Handy–Bessis bounds for a superconducting island with Josephson energy −4 cos φ − 20 sin 3φ

A superconducting island has H = 4n² + V in units of its charging energy e²/2C, with V = −4 cos φ − 20 sin 3φ. The phase φ has period 2π, and n = −i d/dφ counts Cooper pairs, with no cut-off. V has a local minimum of −23.5 at φ ≈ 0.513; a local minimum of −20.0 at φ ≈ −1.55; a local minimum of −16.5 at φ ≈ 2.61; a local maximum of 16.5 at φ ≈ −0.535; a local maximum of 20.0 at φ ≈ 1.59; a local maximum of 23.5 at φ ≈ −2.63. Bound the lowest level, E₀.

Bounds, including derived ones, are rounded outwards (lower ones down, upper ones up). Widths come from the printed numbers.

The lowest state has no node, so cₜ = ∫ψ cos tφ dφ and sₜ = ∫ψ sin tφ dφ are the moments of a positive measure. For a test function h, (H − E)h = R with
  R = −4h″ + (−4 cos φ − 20 sin 3φ − E)h.
At E = E₀, ∫Rψ dφ = 0. Taking h = cos tφ and sin tφ gives
  −2cₜ₊₁ + [4t² − E]cₜ − 2cₜ₋₁ − 10sₜ₊₃ + 10sₜ₋₃ = 0
  10cₜ₊₃ − 10cₜ₋₃ − 2sₜ₊₁ + [4t² − E]sₜ − 2sₜ₋₁ = 0
With c₀ = 1, in terms of E, c₁, s₁, c₂, s₂ and c₃,
  s₃ = −0.05E − 0.2c₁
  c₄ = −0.4s₁ + 0.1Es₁ + c₂ + 0.2s₂
  s₄ = −0.2 + 0.4c₁ − 0.1Ec₁ − 0.2c₂ − s₂
  c₅ = −0.01E + 0.96c₁ + 0.2s₁ − 1.6s₂ + 0.1Es₂
  s₅ = −0.2c₁ − s₁ + 1.6c₂ − 0.1Ec₂ − 0.2c₃

Their Toeplitz matrix must be positive. Where that fails, some h has R > 0, which the integral above forbids at E₀. The table has the best bounds found as more moments are used, each with an exactly checked h. Diagonalization guides the search for E. The interval's width is relative to the first excitation energy, E₁ − E₀ ≈ 3.54.

moments up to | matrix size | E₀ | width | seconds
harmonic 4 | 5 | [−21.8, 18.6] | 11 | 0.04
harmonic 6 | 7 | [−12.0, 1.5] | 3.8 | 0.05
harmonic 8 | 9 | [−10.0, −4.5] | 1.6 | 0.07
harmonic 10 | 11 | [−7.52, −6.74] | 0.22 | 0.1
harmonic 12 | 13 | [−7.200, −7.114] | 0.024 | 0.1
harmonic 14 | 15 | [−7.1621, −7.1528] | 0.0026 | 0.2
harmonic 16 | 17 | [−7.15767, −7.15717] | 1.4×10⁻⁴ | 0.2
harmonic 20 | 21 | [−7.1574215, −7.1574198] | 4.8×10⁻⁷ | 0.4
harmonic 24 | 25 | [−7.15742064, −7.15742063] | 2.8×10⁻⁹ | 0.7

E₀ is concave in the coefficient of sin 3φ in V, with slope ⟨sin 3φ⟩. The same method gives E₀ ≥ −7.2570282 at −20.2 and E₀ ≥ −7.0583784 at −19.8. The chords to E₀ ≤ −7.15742063 at −20 put ⟨sin 3φ⟩ in [0.4952, 0.4981], and diagonalization gives 0.4966.

Perturbation theory about the free island multiplies its lowest state by 1 + h₁ + h₂ + …, with
  h₁ = (9 cos φ + 5 sin 3φ)/9
  h₂ = (162 cos 2φ + 900 sin 2φ + 225 sin 4φ − 50 cos 6φ)/1296
Its energy term vanishes at orders 3 and 5. Its partial sums, of the terms as rounded, compare with the best bounds on E₀ as follows.

order | energy term | sum | (sum − nearer bound)/(E₁ − E₀)
0 and 1 | 0 | 0 | 2.0
2 | −68/9 ≈ −7.556 | −7.556 | −0.11
4 | −647/5832 ≈ −0.111 | −7.667 | −0.14
6 | ≈ 0.638 | −7.029 | 0.036

Let E* be the lowest level for V = −4 cos φ − 10 sin 3φ. With test functions h,
  R = −4h″ + (−4 cos φ − 10 sin 3φ − E)h
  −2cₜ₊₁ + [4t² − E]cₜ − 2cₜ₋₁ − 5sₜ₊₃ + 5sₜ₋₃ = 0
  5cₜ₊₃ − 5cₜ₋₃ − 2sₜ₊₁ + [4t² − E]sₜ − 2sₜ₋₁ = 0
  s₃ = −0.1E − 0.4c₁
  c₄ = −0.8s₁ + 0.2Es₁ + c₂ + 0.4s₂
  s₄ = −0.4 + 0.8c₁ − 0.2Ec₁ − 0.4c₂ − s₂
At E = −7,
  h = 4000 + cos 3φ + 1000 sin 3φ
  h″ = −9 cos 3φ − 9000 sin 3φ
  R = 23000 − 16000 cos φ − 2 cos 2φ − 2000 sin 2φ + 43 cos 3φ + 3000 sin 3φ − 2 cos 4φ − 2000 sin 4φ + 5000 cos 6φ − 5 sin 6φ
R is positive, with minimum 3400 at φ ≈ 0.474. As h > 0 too, the local energy E + R/h exceeds E, and E* > −7 (Barta).
Moments up to harmonic 24 put E* in [−3.07543784, −3.07543783], and E* − E₀ in [4.08198279, 4.08198281].